A band-filling lower bound for the attractive Hubbard model on the kagome lattice at n = 1

Spin-½ electrons move on an infinite two-dimensional lattice with sites A, B and C in each cell. Each cell's bonds, with the far end's cell offset in brackets, are A–B, A–C, B–C, B–A(1,0), C–A(0,1), B–C(1,−1). Each site has four bonds.

  H = −Σ_bonds t T_ij + Σ_sites U d_i,

with T_ij = Σ_σ (c†_iσ c_jσ + h.c.), n_i = n_i↑ + n_i↓ and d_i = n_i↑ n_i↓. Here t = 1 and U = −6. There is n = 1 electron per site, and e is the ground-state energy per site. How well does Pauli's principle for the Hubbard operators bound e?

Bounds are rounded outwards (lower ones down, upper ones up). Gaps and percentages come from the printed numbers.

All sites are equivalent, so a ground state averaged over lattice symmetries and spin rotations has ⟨n_iσ⟩ = 1/2. Split c_σ into ξ_σ = c_σ(1 − n_−σ) and η_σ = c_σ n_−σ. Their mean anticommutators are 1/2 and 1/2, with no cross term. On a site Σ_σ η†η = 2d and ξ†η = 0, so for any μ and λ, H − μN is a quadratic form in (ξ, η). Each level ε of the hopping matrix gives it the block [[ε − μ, ε − λ], [ε − λ, ε − μ − 3]]. Since 0 ≤ A†A ≤ {A, A†} for any sum A of these operators, the matching block of occupations lies between 0 and diag(1/2, 1/2). Its least energy f is the sum of the negative eigenvalues of that diagonal matrix times the form's block. They solve E² − τE + D = 0, with τ the product's trace and D its determinant. With both spins,
  e ≥ μ + 2 avg f(ε),
where avg is the mean over the levels.

At wave vector k the levels solve ε³ − (6 + 2 cos k₁ + 2 cos k₂ + 2 cos(k₁ − k₂))ε + 4 + 4 cos k₁ + 4 cos k₂ + 4 cos(k₁ − k₂) = 0. Let w sum the products of t over the walks of j steps from A to each site. By j:
    1: 1 on B(−1,0), C(0,−1), B, C. Σw² = 4.
    2: 4 on A; 1 on A(−1,0), B(−1,0), C(−1,0), B(−1,1), A(0,−1), B(0,−1), C(0,−1), B, C, A(0,1), C(1,−1), A(1,0). Σw² = 28.
    3: 7 on 4 sites; 4 on A; 2 on 10 sites; 1 on 12 sites. Σw² = 264.
    4: 28 on A; 15 on 4 sites; 12 on 4 sites; 11 on 4 sites; 6 on A(−1,1), A(1,−1); 4 on 8 sites; 3 on 4 sites; 2 on A(−1,−1), A(1,1); 1 on 16 sites. Σw² = 3004.
    5: 66 on 4 sites; 60 on A; 36 on 4 sites; 34 on 4 sites; 32 on A(−1,1), A(1,−1); 20 on 8 sites; 17 on 4 sites; 8 on A(−1,−1), A(1,1); 6 on 4 sites; 5 on 8 sites; 4 on 4 sites; 2 on 10 sites; 1 on 12 sites. Σw² = 37824.
    6: 264 on A; 196 on 4 sites; 152 on 4 sites; 139 on 4 sites; 112 on A(−1,1), A(1,−1); 79 on 8 sites; 63 on 4 sites; 44 on A(−1,−1), A(1,1); 32 on 4 sites; 29 on 8 sites; 24 on 4 sites; 12 on A(−2,2), A(2,−2); 11 on 8 sites; 7 on 8 sites; 5 on 4 sites; 3 on 4 sites; 2 on 8 sites; 1 on 16 sites. Σw² = 502784.
The moment M_j = avg ε^j is (−1)^j w at the start, and M_2j = Σw². These and longer walks give M_1 = 0, M_2 = 4, M_3 = −4, M_4 = 28, M_5 = −60, M_6 = 264, M_7 = −784 and M_8 = 3004.

A site's |t| add up to 4, so x = ε/4 lies in [−1, 1], and any polynomial p(x) ≤ f there gives a bound. It suffices that p ≤ 0, p ≤ τ and p² − τp + D ≥ 0, which exact root isolation confirms. The mean of x^j is M_j/4^j, shown rounded where it is long.
  μ = −1.3, λ = 0: τ = ε − 0.2, D = −0.1ε − 0.5525, p = −1.6x² + 2x − 0.951, and −1.3 + 2(−0.951 − 1.6 × 0.25) gives e ≥ −4.0020.
  μ = −1.3, λ = 0.3: τ = ε − 0.2, D = 0.05ε − 0.575, p = 0.33x⁴ − 0.392x³ − 1.85x² + 2.334x − 0.916, and −1.3 + 2(−0.916 − 1.85 × 0.25 − 0.392 × (−0.0625) + 0.33 × 0.10938) gives e ≥ −3.9359.
  μ = −1.2, λ = 0.3: τ = ε − 0.3, D = −0.5625, p = −0.656x⁶ + 0.264x⁵ + 1.528x⁴ − 0.44x³ − 2.259x² + 2.341x − 0.929, and −1.2 + 2(−0.929 − 2.259 × 0.25 − 0.44 × (−0.0625) + 1.528 × 0.10938 + 0.264 × (−15/256) − 0.656 × 33/512) gives e ≥ −3.9138.
For the last, with each entry rounded from its exact value:
ε | τ | D | roots | f | p
−4 | −4.300 | −0.563 | −4.427, 0.127 | −4.427 | −4.481
−3 | −3.300 | −0.563 | −3.462, 0.162 | −3.462 | −3.466
−2 | −2.300 | −0.563 | −2.523, 0.223 | −2.523 | −2.532
−1 | −1.300 | −0.563 | −1.642, 0.342 | −1.642 | −1.643
0 | −0.300 | −0.563 | −0.915, 0.615 | −0.915 | −0.929
1 | 0.700 | −0.563 | −0.478, 1.178 | −0.478 | −0.486
2 | 1.700 | −0.563 | −0.284, 1.984 | −0.284 | −0.285
3 | 2.700 | −0.563 | −0.194, 2.894 | −0.194 | −0.200
4 | 3.700 | −0.563 | −0.146, 3.846 | −0.146 | −0.151

Upper bounds come from trial states. Uncorrelated sites, filled at random so as to minimize just the on-site terms, have energy −3. A BCS state (on-site pair amplitudes up to 0.40) gives e ≤ −3.6159. Separate strips holding 8/9 of the bonds, in matrix-product states of bond dimension 120, give e ≤ −3.6272. A gap is the distance from a lower bound to −3.6272, relative to the energy −3 + 3.6272 = 0.6272 gained over the uncorrelated sites.

Higher degrees use longer walks:
highest degree allowed | μ | λ | lower bound | gap | seconds
2 | −1.3 | 0 | −4.0020 | 60% | 0.3
4 | −1.3 | 0.3 | −3.9359 | 49% | 0.2
6 | −1.2 | 0.3 | −3.9138 | 46% | 0.3
8 | −1.2 | 0.32 | −3.9013 | 44% | 0.3
12 | −1.14 | 0.31 | −3.9008 | 44% | 0.5
16 | −0.94 | 0.32 | −3.9007 | 44% | 0.9
24 | −0.93 | 0.32 | −3.9007 | 44% | 3

Bounding the two parts of H separately gives −1.7350 for the free band (at degree 24) and −3 for the on-site term, or −4.7350 together, a gap of 177%. The table's last row closes 75% of that. With λ = μ, so that no multiple of ξ†η = 0 is added to H − μ Σ c†c, degree 24 gives −4.2923 in place of −3.9007.

Anderson's bound instead spreads one cell of H − μN over equivalent terms of an operator h on the sites A01 B01 C01 A02 C10 A11, numbered from 1, and takes its lowest level over all particle numbers. Sites are named by position, so B10 is site B of cell (1,0). The best weights, at μ = −2.55, round to
  h = −1.32 T_12 − 0.66 T_13 − 1.52 T_23 − 2.04(T_25 + T_26)/2 − 0.28 T_34 − 0.18 T_56 − 1.9 d_1 − 11.31 d_2 − 3.66 d_3 + 0.1 d_4 − 1.23(d_5 + d_6)/2 + 0.68 n_1 + 5.12 n_2 + 1.49 n_3 − 0.02 n_4 + 0.38(n_5 + n_6)/2.
With 0, 1, 2, … electrons the lowest levels are about 0.00, −0.82, −3.51, −3.66, −4.161, −4.188, −4.188, −4.187, −4.173, −4.03, −3.91, −2.83, −2.70. The proved minimum gives e ≥ [−4.1881 − 2.55 × 3]/3 ≥ −3.9461. A separate certificate, not shown, has less rounded coefficients, and its own minimum over all particle numbers gives −3.9460.
Below, U varies, and new upper bounds are from mean-field states.
U | separate parts | degree 24 | cluster | upper bound
−1.5 | −2.4850 | −2.1745 | −2.4082 | −2.1040
−3 | −3.2350 | −2.7030 | −2.8731 | −2.5155
−6 | −4.7350 | −3.9007 | −3.9460 | −3.6272
−12 | −7.7350 | −6.5746 | −6.5087 | −6.3265
−24 | −13.7350 | −12.3188 | −12.2404 | −12.1631
The cluster beats the degree-24 bound at U = −12 and −24.

Result: −3.9007 ≤ e ≤ −3.6272, a gap of 44%. The lower bound comes from band filling at degree 16, by a separate certificate that is not shown. The best mean-field energy found, −3.6159, is too high by 0.0113 to 0.2848.